Two-electron density-matrix bounds for CH₃PH, (7e, 6o)

The model geometry is Cs, with these bond lengths in Å: C–P 1.86; C–H1, C–H3 1.10; C–H2 1.10; P–H4 1.43. Angles: H2–C–P 110°, H1–C–P 111°, H4–P–C 95°. Dihedrals: H1–C–P–H4 60°, H2–C–P–H4 180°. H is the Coulomb Hamiltonian of 7 electrons in the 6 natural orbitals of a ²A″ CASSCF/cc-pVDZ solution, with 9 inner orbitals (7 a′, 2 a″) kept full. This finite model is defined by its integrals in double precision, and its lower bounds say nothing about the continuum.

Orbitals (Cs labels; main atomic weights):
1 (a′): on P; P 3s 80%
2 (a′): σ(C–P, P–H4); P 3p 58%, C 2p 22%
3 (a′): σ(C–P, P–H4); P 3p 42%, H4 1s 33%
4 (a″): P 3p
5 (a′): σ*(C–P, P–H4); P 3p 56%, H4 1s 27%
6 (a′): σ*(C–P, P–H4); P 3p 34%, H4 1s 19%, C 2p 19%

The determinant Φ with occupations |222100⟩ and unpaired spins up lies at −380.9058 hartree. E is H's lowest doublet eigenvalue, in millihartree (mEh) from there, and −E will be called the correlation energy. How closely does each positivity condition bound E, and what does it forbid?

Energy bounds are rounded outwards (lower ones down, upper ones up). The gaps and percentages that follow come from the printed numbers, and are rounded down where marked ≥.

⟨H⟩ is linear in the one- and two-electron density matrices (the moments), so its minimum under conditions that every state obeys is a lower bound, here certified in interval arithmetic. The minimizing moments are called the optimum. With annihilators a, occupations n = a†a and their total N, ⟨B†B⟩ ≥ 0 for any linear combination B of monomials aa (D), a†a† (Q) or a†a (G). For aaa (T1) or a†aa (T2), the three-electron terms cancel in ⟨B†B + BB†⟩ ≥ 0. With S_z = S = 1/2, the sum rules are ⟨X(N↑ − 4)⟩ = ⟨X(N↓ − 3)⟩ = ⟨XS₊⟩ = 0 for X = 1 or a†a. They fix 6 ↑↑, 12 ↑↓ and 3 ↓↓ electron pairs, and 1, 6 and 3 hole pairs. The 578 distinct moments fill blocks of these sizes.
operators | A′ | A″
D, Q, ΔS_z = 0 | 26 | 10
D, Q, ΔS_z = ±1 | 10 | 5
G, ΔS_z = 0 | 52 | 20
G, ΔS_z = ±1 | 26 | 10
T1, ΔS_z = ±1/2 | 55 | 35
T1, ΔS_z = ±3/2 | 10 | 10
T2, ΔS_z = ±1/2 | 195 | 111
T2, ΔS_z = ±3/2 | 55 | 35

H couples Φ by V = 108 mEh to a function with occupations |211111⟩ that lies Δ = 1296 above it, so those two alone reach about Δ/2 − √(V² + Δ²/4) = −8.9. Full CI (95 ²A″ functions) gives a state Ψ with the leading weights |222100⟩ 0.970, |211111⟩ 0.0090, |220120⟩ 0.0053, |202102⟩ 0.0030, |122101⟩ 0.0029, |220102⟩ 0.0025 and occupations 1.993, 1.978, 1.973, 1.000, 0.031, 0.026. Ψ proves E ≤ −35.2212 and is numerically exact, so a lower bound's gap to that is its own slack. Among cheaper upper bounds, CISD (52 functions) gives −34.68 and CISDT (86 functions) gives −34.85, with excitations counted by orbital occupations.

In the ladder, Pauli caps each spin orbital at one electron. An eigenvalue is the least value of a condition's mean square over B with coefficients of norm 1, and the last column has those below −10⁻⁵ of the next two conditions, at each optimum.
conditions | E ≥ | gap | gap over −E | seconds | eigenvalues
D | −2395 | 2359.7788 | 6700% | 0.3 | Q −2.4, G −8.5
D+Pauli | −1473 | 1437.7788 | 4082% | 0.3 | Q −0.99, G −4.4
DQ | −59.8 | 24.5788 | 70% | 0.3 | G −0.066, T1 −0.034
DG | −44.55 | 9.3288 | 26% | 0.4 | Q −0.025, T1 −0.025
DQG | −37.92 | 2.6988 | 7.7% | 0.4 | T1 −0.0035, T2 −0.0051
DQG+T1 | −36.009 | 0.7878 | 2.2% | 0.7 | T2 −0.0016
DQG+T2 | −35.2288 | 0.0076 | 0.022% | 4.3 | –
DQG+T1+T2 | −35.2280 | 0.0068 | 0.019% | 5.3 | –

D alone lets orbital 3 [σ(C–P, P–H4)] hold 3.27 electrons, and Pauli closes 39% of the D gap.

The D+Pauli optimum violates Q, for example on orbitals 1 [on P] and 5 [σ*(C–P, P–H4)]. For B = a†₁↑a†₅↑, B†B = (1−n₁↑)(1−n₅↑) = 1 − n₁↑ − n₅↑ + n₁↑n₅↑ has the mean 0.001 in Ψ, but −0.939 in that optimum. In all, Q closes 98% of the D+Pauli gap. Imposing this inequality alone gives E ≥ −1408, or 4.6% of the gain from Q. All of Q on these 2 orbitals gives E ≥ −1345, or 9.1% of that gain.

The DQ optimum violates G, for example on orbitals 5, 6 [σ*(C–P, P–H4)]. Take B₁ = a†₆↑a₅↓ and B₂ = a†₅↑a₆↓.
rounded mean of | Ψ | DQ
B₁†B₁ = n₅↓(1−n₆↑) = n₅↓ − n₅↓n₆↑ | 0.010 | −0.001
B₂†B₂ = (1−n₅↑)n₆↓ = n₆↓ − n₅↑n₆↓ | 0.007 | −0.004
B₁†B₂ = a†₅↓a₆↑a†₅↑a₆↓ = −a†₅↑a†₅↓a₆↓a₆↑ | −0.006 | −0.016
The last column's −0.004 for B₂ is already impossible, and the cross term makes it worse. For B = B₁ + B₂, ⟨B†B⟩ = −0.001 − 0.004 − 2×0.016 = −0.037, against 0.005 in Ψ. In all, G closes 89% of the DQ gap. Imposing this 2×2 block alone gives E ≥ −57.6, or 10% of the gain from G. All of G on these 2 orbitals gives E ≥ −53.43, or 29% of that gain.

The DG optimum violates Q, for example on orbitals 1 [on P], 3 [σ(C–P, P–H4)] and 5 [σ*(C–P, P–H4)]. Take B₁ = a†₅↑a†₅↓, B₂ = a†₃↑a†₃↓ and B₃ = a†₁↑a†₁↓.
rounded mean of | Ψ | DG
B₁†B₁ = (1−n₅↑)(1−n₅↓) = 1 − n₅↑ − n₅↓ + n₅↑n₅↓ | 0.979 | 0.976
B₂†B₂ = (1−n₃↑)(1−n₃↓) = 1 − n₃↑ − n₃↓ + n₃↑n₃↓ | 0.008 | 0.004
B₃†B₃ = (1−n₁↑)(1−n₁↓) = 1 − n₁↑ − n₁↓ + n₁↑n₁↓ | 0.001 | 0.004
B₁†B₂ = a₅↓a₅↑a†₃↑a†₃↓ = a†₃↑a†₃↓a₅↓a₅↑ | −0.073 | −0.085
B₁†B₃ = a₅↓a₅↑a†₁↑a†₁↓ = a†₁↑a†₁↓a₅↓a₅↑ | −0.034 | −0.082
B₂†B₃ = a₃↓a₃↑a†₁↑a†₁↓ = a†₁↑a†₁↓a₃↓a₃↑ | 0.003 | −0.002
For B = B₁ + 4B₂ + 4B₃, the last column gives ⟨B†B⟩ = 0.976 + 16×0.004 + 16×0.004 − 8×0.085 − 8×0.082 − 32×0.002 = −0.296, against 0.363 in Ψ. In all, Q closes 71% of the DG gap. Imposing this 3×3 block alone gives E ≥ −42.93, or 24% of the gain from Q. All of Q on these 3 orbitals gives E ≥ −42.75, or 27% of that gain.

The DQG optimum violates T1, for example on orbitals 2 [σ(C–P, P–H4)] and 4 [P 3p]. For B = a₄↓a₄↑a₂↓ (braces are anticommutators), {B†, B} = n₂↓n₄↑n₄↓ + (1−n₂↓)(1−n₄↑)(1−n₄↓) = 1 − n₂↓ − n₄↑ − n₄↓ + n₂↓n₄↑ + n₂↓n₄↓ + n₄↑n₄↓ has the rounded mean 0.0000 in Ψ, but −0.0011 in that optimum. In all, T1 closes 71% of the DQG gap. Imposing this inequality alone gains next to nothing. All of T1 on these 2 orbitals gains next to nothing.

The DQG optimum violates T2, for example on orbitals 3 [σ(C–P, P–H4)] and 4 [P 3p]. For B = a†₃↑a₄↓a₄↑, {B†, B} = (1−n₃↑)n₄↑n₄↓ + n₃↑(1−n₄↑)(1−n₄↓) = n₃↑ − n₃↑n₄↑ − n₃↑n₄↓ + n₄↑n₄↓ has the rounded mean 0.0000 in Ψ, but −0.0009 in that optimum. In all, T2 closes 99.7% of the DQG gap. Imposing this inequality alone gains next to nothing. All of T2 on these 2 orbitals gains next to nothing.

The DQG+T1 optimum violates T2, for example on orbitals 1 [on P], 2, 3 [σ(C–P, P–H4)], 4 [P 3p] and 5, 6 [σ*(C–P, P–H4)]. Take B₁ = a†₅↓a₄↑a₁↑, B₂ = a†₆↓a₄↑a₃↑, B₃ = a†₂↓a₅↑a₄↑ and B₄ = a†₁↓a₅↑a₄↑.
rounded mean of | Ψ | DQG+T1
{B₁†, B₁} = n₁↑n₄↑(1−n₅↓) + (1−n₁↑)(1−n₄↑)n₅↓ = n₅↓ + n₁↑n₄↑ − n₁↑n₅↓ − n₄↑n₅↓ | 0.98085 | 0.98084
{B₂†, B₂} = n₃↑n₄↑(1−n₆↓) + (1−n₃↑)(1−n₄↑)n₆↓ | 0.97713 | 0.97810
{B₃†, B₃} = (1−n₂↓)n₄↑n₅↑ + n₂↓(1−n₄↑)(1−n₅↑) | 0.00716 | 0.00770
{B₄†, B₄} = (1−n₁↓)n₄↑n₅↑ + n₁↓(1−n₄↑)(1−n₅↑) | 0.00185 | 0.00167
{B₁†, B₂} = −[n₄↑ + (1−n₄↑)]a†₁↑a†₆↓a₅↓a₃↑ = −a†₁↑a†₆↓a₅↓a₃↑ | −0.00053 | −0.00059
{B₁†, B₃} = [n₄↑ + (1−n₄↑)]a†₁↑a†₂↓a₅↓a₅↑ = a†₁↑a†₂↓a₅↓a₅↑ | 0.01876 | 0.02087
{B₁†, B₄} = [n₄↑ + (1−n₄↑)]a†₁↑a†₁↓a₅↓a₅↑ = a†₁↑a†₁↓a₅↓a₅↑ | −0.03440 | −0.03721
{B₂†, B₃} = −[n₄↑ + (1−n₄↑)]a†₂↓a†₃↑a₆↓a₅↑ = −a†₂↓a†₃↑a₆↓a₅↑ | −0.04579 | −0.04773
{B₂†, B₄} = −[n₄↑ + (1−n₄↑)]a†₁↓a†₃↑a₆↓a₅↑ = −a†₁↓a†₃↑a₆↓a₅↑ | −0.00610 | −0.00708
{B₃†, B₄} = −[n₄↑n₅↑ − (1−n₄↑)(1−n₅↑)]a†₁↓a₂↓ = (1 − n₄↑ − n₅↑)a†₁↓a₂↓ | −0.00197 | −0.00210
For B = B₁ + B₂ + 9B₃ + 30B₄, the last column gives ⟨B†B + BB†⟩ = 0.98084 + 0.97810 + 81×0.00770 + 900×0.00167 − 2×0.00059 + 18×0.02087 − 60×0.03721 − 18×0.04773 − 60×0.00708 − 540×0.00210 = −0.19042, against 0.22154 in Ψ. In all, T2 closes 99.1% of the DQG+T1 gap. Imposing this 4×4 block alone gives E ≥ −36.001, or 1.0% of the gain from T2.

The optima's moments, here and above, are uncertified. In this selection, n with no arrow counts both spins, and S is an orbital's spin.
rounded mean of | Ψ | DQG+T1+T2 | DQG+T1 | DQG | DQ
n₁ | 1.993 | 1.993 | 1.992 | 1.990 | 1.973
n₂ | 1.978 | 1.978 | 1.976 | 1.975 | 1.959
n₃ | 1.973 | 1.973 | 1.972 | 1.971 | 1.958
n₄ | 1.000 | 1.000 | 1.001 | 1.003 | 1.024
n₅ | 0.031 | 0.031 | 0.032 | 0.035 | 0.042
n₆ | 0.026 | 0.026 | 0.027 | 0.027 | 0.043
a†₅↑a†₅↓a₃↓a₃↑ | −0.073 | −0.073 | −0.073 | −0.080 | −0.107
a†₆↑a†₆↓a₂↓a₂↑ | −0.055 | −0.055 | −0.056 | −0.060 | −0.102
a†₆↑a†₆↓a₃↓a₃↑ | −0.050 | −0.050 | −0.050 | −0.050 | −0.084
S₅·S₆ | −0.007 | −0.007 | −0.006 | −0.006 | −0.011
S₂·S₃ | −0.007 | −0.007 | −0.006 | −0.006 | −0.015

So −35.2280 ≤ E ≤ −35.2212. CISD provably holds at least 34.68/37.92 ≥ 91.4% of the correlation energy by DQG, and 34.68/35.2280 ≥ 98.4% by DQG+T1+T2.